Local energies for the quantum dimer model on a graph of twelve sites and 16 bonds

The bonds ⟨ij⟩ are 1–2, 2–3, 2–4, 3–5, 3–6, 4–6, 4–7, 4–8, 5–9, 6–9, 6–10, 7–11, 8–10, 8–11, 9–12, 10–12. The states are the coverings of all sites by disjoint bonds. Each way of re-pairing two dimers has amplitude −t, and adds v to the energy of the covering that allows it. Enclose the lowest eigenvalue E₀ for
  (a) t = 1; v = 2
  (b) t = 1; v = −3
  (c) t = 1; v = −4

Bounds are rounded outwards (lower ones down, upper ones up). Percentages come from the rounded numbers as printed.

(a) No off-diagonal element is positive, so by Perron–Frobenius some ground state is nonnegative and has every symmetry. The amplitudes are ψ₁ on [1–2 3–5 4–6 7–11 8–10 9–12], ψ₂ on [1–2 3–5 4–7 6–9 8–11 10–12], ψ₃ on [1–2 3–5 4–7 6–10 8–11 9–12], ψ₄ on [1–2 3–5 4–8 6–9 7–11 10–12], ψ₅ on [1–2 3–5 4–8 6–10 7–11 9–12], ψ₆ on [1–2 3–6 4–7 5–9 8–11 10–12], ψ₇ on [1–2 3–6 4–8 5–9 7–11 10–12]. On the amplitudes, H acts as
  (Hψ)₁ = 2ψ₁ − ψ₅
  (Hψ)₂ = 6ψ₂ − ψ₃ − ψ₄ − ψ₆
  (Hψ)₃ = −ψ₂ + 4ψ₃ − ψ₅
  (Hψ)₄ = −ψ₂ + 6ψ₄ − ψ₅ − ψ₇
  (Hψ)₅ = −ψ₁ − ψ₃ − ψ₄ + 6ψ₅
  (Hψ)₆ = −ψ₂ + 4ψ₆ − ψ₇
  (Hψ)₇ = −ψ₄ − ψ₆ + 4ψ₇
The row sums are 1, 3, 2, 3, 3, 2, 2, so E₀ ≥ 1 (Gershgorin).

For any positive ψ, the lowest level is a weighted average of the entry-by-entry ratios Hψ/ψ, as the overlap of ψ with that nonnegative ground state shows. So the least ratio is a lower bound (Barta), while ⟨H⟩ is an upper bound. ψ = (5, 1, 2, 1, 2, 1, 1) gives Hψ = (8, 2, 5, 2, 4, 2, 2), with ratios 1.6, 2, 2.5, 2, 2, 2, 2. The least gives E₀ ≥ 8/5 = 1.6, and ⟨H⟩ = (40 + 2 + 10 + 2 + 8 + 2 + 2)/(25 + 1 + 4 + 1 + 4 + 1 + 1) = 66/37 ≤ 1.7838.

ψ = (12, 2, 3, 2, 4, 2, 2) gives Hψ = (20, 5, 6, 4, 7, 4, 4), with ratios of about 1.67, 2.5, 2, 2, 1.75, 2, 2. The least gives E₀ ≥ 5/3 ≥ 1.6666, and ⟨H⟩ = (240 + 10 + 18 + 8 + 28 + 8 + 8)/(144 + 4 + 9 + 4 + 16 + 4 + 4) = 64/37 ≤ 1.7298.

ψ = (80, 7, 14, 9, 24, 7, 7) gives Hψ = (136, 12, 25, 16, 41, 14, 12), with ratios of about 1.7, 1.71, 1.79, 1.78, 1.71, 2, 1.71. The least gives E₀ ≥ 17/10 = 1.7, and ⟨H⟩ = (10880 + 84 + 350 + 144 + 984 + 98 + 84)/(6400 + 49 + 196 + 81 + 576 + 49 + 49) = 1578/925 ≤ 1.7060.

Hence 1.7 ≤ E₀ ≤ 1.7060, a gap of 2.0% of the trial energy's depth below the best unsymmetrized configuration (at 2). Numerically (uncertified) E₀ ≈ 1.70523, so the lower bound has 87% of the slack.

(b) Now
  (Hψ)₁ = −3ψ₁ − ψ₅
  (Hψ)₂ = −9ψ₂ − ψ₃ − ψ₄ − ψ₆
  (Hψ)₃ = −ψ₂ − 6ψ₃ − ψ₅
  (Hψ)₄ = −ψ₂ − 9ψ₄ − ψ₅ − ψ₇
  (Hψ)₅ = −ψ₁ − ψ₃ − ψ₄ − 9ψ₅
  (Hψ)₆ = −ψ₂ − 6ψ₆ − ψ₇
  (Hψ)₇ = −ψ₄ − ψ₆ − 6ψ₇
The row sums are −4, −12, −8, −12, −12, −8, −8, so E₀ ≥ −12.

ψ = (1, 5, 2, 6, 5, 2, 2) gives Hψ = (−8, −55, −22, −66, −54, −19, −20), with ratios −8, −11, −11, −11, −10.8, −9.5, −10. The least gives E₀ ≥ −11, and ⟨H⟩ = (−8 − 275 − 44 − 396 − 270 − 38 − 40)/(1 + 25 + 4 + 36 + 25 + 4 + 4) = −119/11 ≤ −10.8181.

ψ = (2, 12, 5, 14, 11, 4, 4) gives Hψ = (−17, −131, −53, −153, −120, −40, −42), with ratios of about −8.5, −10.92, −10.6, −10.93, −10.91, −10, −10.5. The least gives E₀ ≥ −153/14 ≥ −10.9286, and ⟨H⟩ = (−34 − 1572 − 265 − 2142 − 1320 − 160 − 168)/(4 + 144 + 25 + 196 + 121 + 16 + 16) = −629/58 ≤ −10.8448.

ψ = (9, 73, 29, 87, 67, 20, 22) gives Hψ = (−94, −793, −314, −945, −728, −215, −239), with ratios of about −10.44, −10.86, −10.83, −10.86, −10.87, −10.75, −10.86. The least gives E₀ ≥ −728/67 ≥ −10.8657, and ⟨H⟩ = (−846 − 57889 − 9106 − 82215 − 48776 − 4300 − 5258)/(81 + 5329 + 841 + 7569 + 4489 + 400 + 484) ≤ −10.8576.

Hence −10.8657 ≤ E₀ ≤ −10.8576, a gap of 0.44% of the trial energy's depth below the best unsymmetrized configuration (at −9). Numerically E₀ ≈ −10.85776, so the lower bound has 98% of the slack.

(c) Now
  (Hψ)₁ = −4ψ₁ − ψ₅
  (Hψ)₂ = −12ψ₂ − ψ₃ − ψ₄ − ψ₆
  (Hψ)₃ = −ψ₂ − 8ψ₃ − ψ₅
  (Hψ)₄ = −ψ₂ − 12ψ₄ − ψ₅ − ψ₇
  (Hψ)₅ = −ψ₁ − ψ₃ − ψ₄ − 12ψ₅
  (Hψ)₆ = −ψ₂ − 8ψ₆ − ψ₇
  (Hψ)₇ = −ψ₄ − ψ₆ − 8ψ₇
The row sums are −5, −15, −10, −15, −15, −10, −10, so E₀ ≥ −15.

ψ = (1, 3, 1, 4, 3, 1, 1) gives Hψ = (−7, −42, −14, −55, −42, −12, −13), with ratios −7, −14, −14, −13.75, −14, −12, −13. The least gives E₀ ≥ −14, and ⟨H⟩ = (−7 − 126 − 14 − 220 − 126 − 12 − 13)/(1 + 9 + 1 + 16 + 9 + 1 + 1) = −259/19 ≤ −13.6315.

ψ = (2, 15, 5, 18, 14, 4, 4) gives Hψ = (−22, −207, −69, −249, −193, −51, −54), with ratios of about −11, −13.8, −13.8, −13.83, −13.79, −12.75, −13.5. The least gives E₀ ≥ −83/6 ≥ −13.8334, and ⟨H⟩ = (−44 − 3105 − 345 − 4482 − 2702 − 204 − 216)/(4 + 225 + 25 + 324 + 196 + 16 + 16) = −179/13 ≤ −13.7692.

ψ = (7, 71, 24, 87, 66, 16, 18) gives Hψ = (−94, −979, −329, −1199, −910, −217, −247), with ratios of about −13.43, −13.79, −13.71, −13.78, −13.79, −13.56, −13.72. The least gives E₀ ≥ −979/71 ≥ −13.7888, and ⟨H⟩ = (−658 − 69509 − 7896 − 104313 − 60060 − 3472 − 4446)/(49 + 5041 + 576 + 7569 + 4356 + 256 + 324) ≤ −13.7776.

Hence −13.7888 ≤ E₀ ≤ −13.7776, a gap of 0.63% of the trial energy's depth below the best unsymmetrized configuration (at −12). Numerically E₀ ≈ −13.7779, so the lower bound has 97% of the slack.